A quantum Hall bilayer at total filling 1 of a Landau level that is 75% n = 1 and 25% n = 0, with softened Coulomb repulsion

Spin-polarized electrons, half in each of two infinite planes, are confined to a Landau level that is 75% n = 1 and 25% n = 0, at total filling ν = 1, with no tunnelling. Lengths are in magnetic lengths ℓ, and energies in e²/ℓ. The Coulomb law is softened over a length 0.6. The pair potential is v(r) = 1/√(r² + 0.36), with transform v̂(k) = 2π exp(−0.6k)/k. The level's form factor is F = 1 − (3/8)x, with x = k². Between the layers it is v_o = v(√(r² + d²)), for separations d = 0.5, 1.5 and 5. We bound ε, the least interaction energy per particle less the uniform mean field, in this projected model.

Bounds are rounded outwards: lower ones and their terms down, and upper ones (the trial states' energies) up. Gaps and percentages come from the printed numbers.

A particle has on average aₘ ≥ 0 partners of relative angular momentum m in its own layer, and bₘ ≥ 0 in the other. The guiding centres Rⱼ have three nonnegative structure factors s = ⟨|Σⱼσⱼ exp(ik·Rⱼ)|²⟩/N, averaged over angles. In s₊, σ = 1 and the mean density's peak is removed; in s₋, σ = ±1 by layer; and in sₓ, σ flips the layer. With [f] = ∫s f exp(−x/2) dx, x = k² and Laguerre's Lₘ(x),

aₘ = 1 − 2(−1)ᵐ + ([Lₘ]₊ + [Lₘ]₋)/2, bₘ = 1 + ([Lₘ]₊ − [Lₘ]₋)/2, [Lₘ]ₓ = (−1)ᵐ(2 − bₘ).

The last relation holds because swapping a pair's labels is, by the statistics, swapping its positions. Likewise aₘ = 0 for even m. With U_± = F²(v̂ ± v̂_o)/(8π), ε = ε₀ + ([U₊]₊ + [U₋]₋)/2, where ε₀ = −½∫(U₊ + U₋) exp(−x/2) dx = −0.29675, rounded down. Since s ≥ 0, any W ≤ U has [W] ≤ [U], and any Y ≥ 0 has [Y] ≥ 0. A certificate is a W whose moment the constraints bound from below. Interval arithmetic proves each inequality for all x > 0.

d = 0.5.
W₊ = 0.00125L₀ + 0.00145L₂ − 0.00025L₄ = 0.00245 − 0.0019x − 0.00005x²/2 + 0.001x³/6 − 0.00025x⁴/24 ≤ U₊
W₋ = 0.00115L₀ + 0.00125L₂ − 0.00025L₄ = 0.00215 − 0.0015x − 0.00025x²/2 + 0.001x³/6 − 0.00025x⁴/24 ≤ U₋

x | 0.5 | 1 | 2 | 2.9 | 4 | 9.1 | 11 | 15
U₊ | 0.2871 | 0.0983 | 0.0084 | 0.0007 | 0.0160 | 0.1247 | 0.1558 | 0.2022
W₊ | 0.0015 | 0.0007 | −0.0003 | 0.0001 | 0.0025 | 0.0373 | 0.0478 | 0.0035
U₋ | 0.0183 | 0.0089 | 0.0011 | 0.0001 | 0.0029 | 0.0332 | 0.0454 | 0.0681
W₋ | 0.0014 | 0.0007 | −0.0002 | 0.0001 | 0.0022 | 0.0323 | 0.0398 | −0.0133

So [W₊]₊ + [W₋]₋ = 0.0092 − 0.0049ν + 0.0001b₀ + 0.0002b₂, and ε ≥ −0.29675 + 0.00215 = −0.29460.

d = 1.5.
W₊ = 0.00295L₀ + 0.00285L₂ − 0.00075L₄ = 0.00505 − 0.0027x − 0.00165x²/2 + 0.003x³/6 − 0.00075x⁴/24 ≤ U₊
W₋ = W₊ ≤ U₋

x | 0.5 | 1 | 1.6 | 2.8 | 4 | 9.2 | 10.4 | 15
U₊ | 0.2272 | 0.0730 | 0.0189 | 0.0002 | 0.0106 | 0.0839 | 0.0977 | 0.1378
W₊ | 0.0036 | 0.0020 | 0.0005 | 0.0001 | 0.0051 | 0.0759 | 0.0846 | −0.1156
U₋ | 0.0782 | 0.0342 | 0.0107 | 0.0001 | 0.0082 | 0.0765 | 0.0906 | 0.1325

So [W₊]₊ + [W₋]₋ = 0.0202 − 0.0101ν, and ε ≥ −0.29675 + 0.00505 = −0.29170.

d = 5.
W₊ = 0.00315L₀ + 0.003L₂ − 0.0008L₄ = 0.00535 − 0.0028x − 0.0018x²/2 + 0.0032x³/6 − 0.0008x⁴/24 ≤ U₊
W₋ = W₊ ≤ U₋

x | 0.5 | 1 | 1.8 | 2.8 | 4 | 9.2 | 10.2 | 15
U₊ | 0.1593 | 0.0542 | 0.0088 | 0.0001 | 0.0094 | 0.0802 | 0.0919 | 0.1352
W₊ | 0.0038 | 0.0022 | 0.0002 | 0.0001 | 0.0054 | 0.0799 | 0.0883 | −0.1267
U₋ | 0.1461 | 0.0530 | 0.0088 | 0.0001 | 0.0094 | 0.0802 | 0.0919 | 0.1352

So [W₊]₊ + [W₋]₋ = 0.0214 − 0.0107ν, and ε ≥ −0.29675 + 0.00535 = −0.29140.

Upper bounds come from Hartree–Fock states. In a coherent one every electron is in the layers' even superposition, and in a staggered one each layer has its own shifted copy of the pattern.

State | d = 0.5 | d = 1.5 | d = 5
coherent uniform occupation | −0.2851 | −0.2490 | −0.1940
staggered stripes | −0.2652 (period 8.1) | −0.2577 (period 4.9) | −0.2568 (period 4.6)
staggered triangular Wigner crystal | −0.2617 | −0.2615 | −0.2614
staggered square Wigner crystal | −0.2622 | −0.2622 | −0.2621
staggered square crystal of 2-particle bubbles | −0.2641 | −0.2615 | −0.2601

Optimized lower bounds follow, first from the pair constraints up to a given m, and last with one group of them left out.

Constraints | d = 0.5 | d = 1.5 | d = 5 | Time
s ≥ 0 alone | −0.2968 | −0.2968 | −0.2968 | –
m ≤ 1 | −0.2968 | −0.2968 | −0.2968 | 0.06 s
m ≤ 3 | −0.2953 | −0.2934 | −0.2932 | 0.09 s
m ≤ 5 | −0.2946 | −0.2917 | −0.2914 | 0.1 s
m ≤ 7 | −0.2944 | −0.2916 | −0.2914 | 0.2 s
m ≤ 11 | −0.2942 | −0.2912 | −0.2908 | 0.3 s
m ≤ 15 | −0.2942 | −0.2911 | −0.2908 | 0.3 s
m ≤ 19 | −0.2942 | −0.2911 | −0.2908 | 0.5 s
m ≤ 19 without the statistics' zeros | −0.2946 | −0.2932 | −0.2931 | –
m ≤ 18 without aₘ ≥ 0 | −0.2942 | −0.2911 | −0.2908 | –
m ≤ 19 without bₘ ≥ 0 | −0.2943 | −0.2911 | −0.2908 | –
m ≤ 19 without sₓ ≥ 0 | −0.2944 | −0.2911 | −0.2908 | –

With gaps relative to the best trial energy:
At d = 0.5, −0.2942 ≤ ε ≤ −0.2851 (3.2%).
At d = 1.5, −0.2911 ≤ ε ≤ −0.2622 (11%), so the coherent uniform state (Halperin's 111) isn't the ground state.
At d = 5, −0.2908 ≤ ε ≤ −0.2621 (11%), so the coherent uniform state (Halperin's 111) isn't the ground state.

The first amplitudes at the relaxations' optima are uncertified, and 0 means under 0.0005.

m | 0 | 1 | 2 | 3 | 4 | 5 | 6 | 7
pseudopotential Vₘ in a layer | 0.515 | 0.409 | 0.347 | 0.290 | 0.251 | 0.225 | 0.205 | 0.190
d = 0.5, Vₘ across | 0.483 | 0.391 | 0.333 | 0.283 | 0.248 | 0.223 | 0.203 | 0.189
d = 0.5, aₘ | 0 | 0.78 | 0 | 2.12 | 0 | 3.73 | 0 | 2.31
d = 0.5, bₘ | 0 | 3.22 | 0 | 1.88 | 0.01 | 0.24 | 0.14 | 1.22
d = 1.5, Vₘ across | 0.372 | 0.321 | 0.282 | 0.251 | 0.227 | 0.208 | 0.193 | 0.180
d = 1.5, aₘ | 0 | 0.72 | 0 | 2.14 | 0 | 4.48 | 0 | 1.17
d = 1.5, bₘ | 0.36 | 2.59 | 0 | 1.64 | 0.69 | 0.01 | 0.34 | 1.46
d = 5, Vₘ across | 0.178 | 0.169 | 0.161 | 0.155 | 0.148 | 0.143 | 0.138 | 0.133
d = 5, aₘ | 0 | 0.73 | 0 | 2.08 | 0 | 4.51 | 0 | 1.25
d = 5, bₘ | 0.24 | 2.68 | 0.44 | 1.26 | 0.55 | 0 | 0.46 | 0.99